Band bottom of a tetragonal array of quantum dots with space group P4₂2₁2

A particle in the infinite continuum has H = −∇²/(4π²) + V. The cell is spanned by perpendicular vectors of lengths 1, 1 and 0.8. With centres in fractional coordinates, V = −1.5 in balls of radius 0.12 centred at (0.05, 3/4, 5/8), (1/4, 0.45, 1/8), (1/4, 0.95, 3/8), (0.45, 1/4, 7/8), (0.55, 3/4, 7/8), (3/4, 0.05, 3/8), (3/4, 0.55, 1/8) and (0.95, 1/4, 5/8); and V = 0 elsewhere. Bound its least energy E₀.

Bounds are rounded outwards (lower ones down, upper ones up), and each term in a sum's upper bound is rounded up. Percentage widths come from the printed numbers.

The balls fill f = 8×(4π/3)×0.12³/0.8 ≈ 0.072382 of the cell. So ⟨V⟩ ≈ −0.108573, its variance is σ² ≈ 0.1511, and −1.5 ≤ E₀ ≤ −0.1085. Wave vectors are listed in the reciprocal basis, so exp(2πi G·r) is periodic for integers G = (h, j, l), and |G|² = h² + j² + 1.5625l². The ground state is periodic, and every wave but the constant has kinetic energy t = |G|² ≥ 1. Temple's bound fails, since 1 − 1.5 doesn't exceed ⟨V⟩. Capping all those t at 1 lowers H to 1 + V minus the projector on the constant. So E is a lower bound if 1 + V − E is positive, with harmonic mean at least 1. At E = −0.6637 that mean is 1/(0.072382/0.1637 + 0.927618/1.6637) ≈ 1.00027.

The Fourier coefficients are V(G) = V f F S, where F = 3(sin x − x cos x)/x³ at x = 2π|G| × radius, and S is the mean of exp(−2πi G·r) over the centres. Let w sum |V(G)|² over a set of equivalent G, so that by Parseval the w total σ². Among the first shells, it vanishes for (1, 0, 0), (0, 0, 1) and (1, 1, 0). Off the constant, H ≥ t − 1.5, so by the Schur complement any E below −0.5 with Σ w/(t − 1.5 − E) ≤ ⟨V⟩ − E is a lower bound. Try E = −0.5001, with F and w calculated from unrounded values:

G | count | t | x | F | S | w | w/(t − 0.9999) ≤
(1, 0, 1) | 8 | 2.5625 | 1.21 | 0.862 | −0.336 | 0.007917 | 0.00507
(1, 1, 1) | 8 | 3.5625 | 1.42 | 0.812 | −0.219 | 0.00297 | 0.00116
(2, 0, 0) | 4 | 4 | 1.51 | 0.790 | −0.095 | 0.000269 | 0.00009
(2, 1, 0) | 8 | 5 | 1.69 | 0.743 | 0.294 | 0.00450 | 0.00113
(2, 0, 1) | 8 | 5.5625 | 1.78 | 0.717 | 0.640i | 0.01986 | 0.00436

The remaining 0.1156, or 77% of σ², has t ≥ 6.25 and adds at most 0.02202. The total, 0.03383, is under ⟨V⟩ − E ≥ 0.39152, so E₀ ≥ −0.5001, which beats −0.6637.

In real space, cut out a ball of radius 0.173 around each dot, with a free (Neumann) wall, which can only lower the energy. These don't overlap, and H ≥ 0 between them. At E = −0.5229 the radial solution sin(qr)/r has q ≈ 6.211, no node, and u′/u ≈ −1.603 at r = 0.12. The outer solution, with decay rate 4.5435 and no slope at the wall, has the lower value −1.604 there. Joined, they make a positive u with Hu ≥ Eu, so E₀ ≥ −0.5229, which is no better than −0.5001.

Now keep all waves below t = Λ, and write [g] for a function's matrix in them. Schur's bound subtracts ([V²] − [V]²)/(Λ − 1.5 − E) from [V]. Capping the kinetic energy at Λ replaces [V] by [1/(Λ + V − E)]⁻¹ − Λ + E, since a positive g is at least [1/g]⁻¹. Either way, E is a lower bound if t plus that matrix has no eigenvalue below E.

waves | Λ | Ritz (upper) | Schur | capped | width/(⟨V⟩ − E₀) | time
1 | 1 | −0.10 | −0.74 | −0.67 | 3016% | 5 ms
19 | 3.56 | −0.111 | −0.181 | −0.175 | 339% | 6 ms
47 | 6.25 | −0.117 | −0.146 | −0.144 | 143% | 10 ms
153 | 13 | −0.1246 | −0.1325 | −0.1319 | 39% | 77 ms
395 | 24.25 | −0.1273 | −0.1294 | −0.1293 | 11% | 0.7 s
1011 | 45 | −0.12747 | −0.12842 | −0.12840 | 4.9% | 11 s

So −0.12840 ≤ E₀ ≤ −0.12747. The table's percentages take ⟨V⟩ − E₀ as 0.018897. From 153 waves on, the width falls about as Λ^−1.7. The Ritz state has kinetic energy 0.022, and 10% of its weight in the balls, which fill 7.2%.

Second-order perturbation theory has Σw/t ≈ 0.00309 + 0.00083 + 0.00007 + 0.00090 + 0.00357, plus at most 0.01850. Its energy, in [−0.1356, −0.1170], isn't placed on either side of E₀ by these bounds.

At other strengths:

V scaled by | ⟨V⟩ | capped, one wave | E₀ from 395 waves
−1 | 0.1086 | 0.0442 | [0.0931, 0.0944]
0.25 | −0.0271 | −0.0408 | [−0.02830, −0.02819]
1 | −0.1086 | −0.6637 | [−0.1293, −0.1273]
4 | −0.4343 | −5.0855 | [−0.997, −0.923]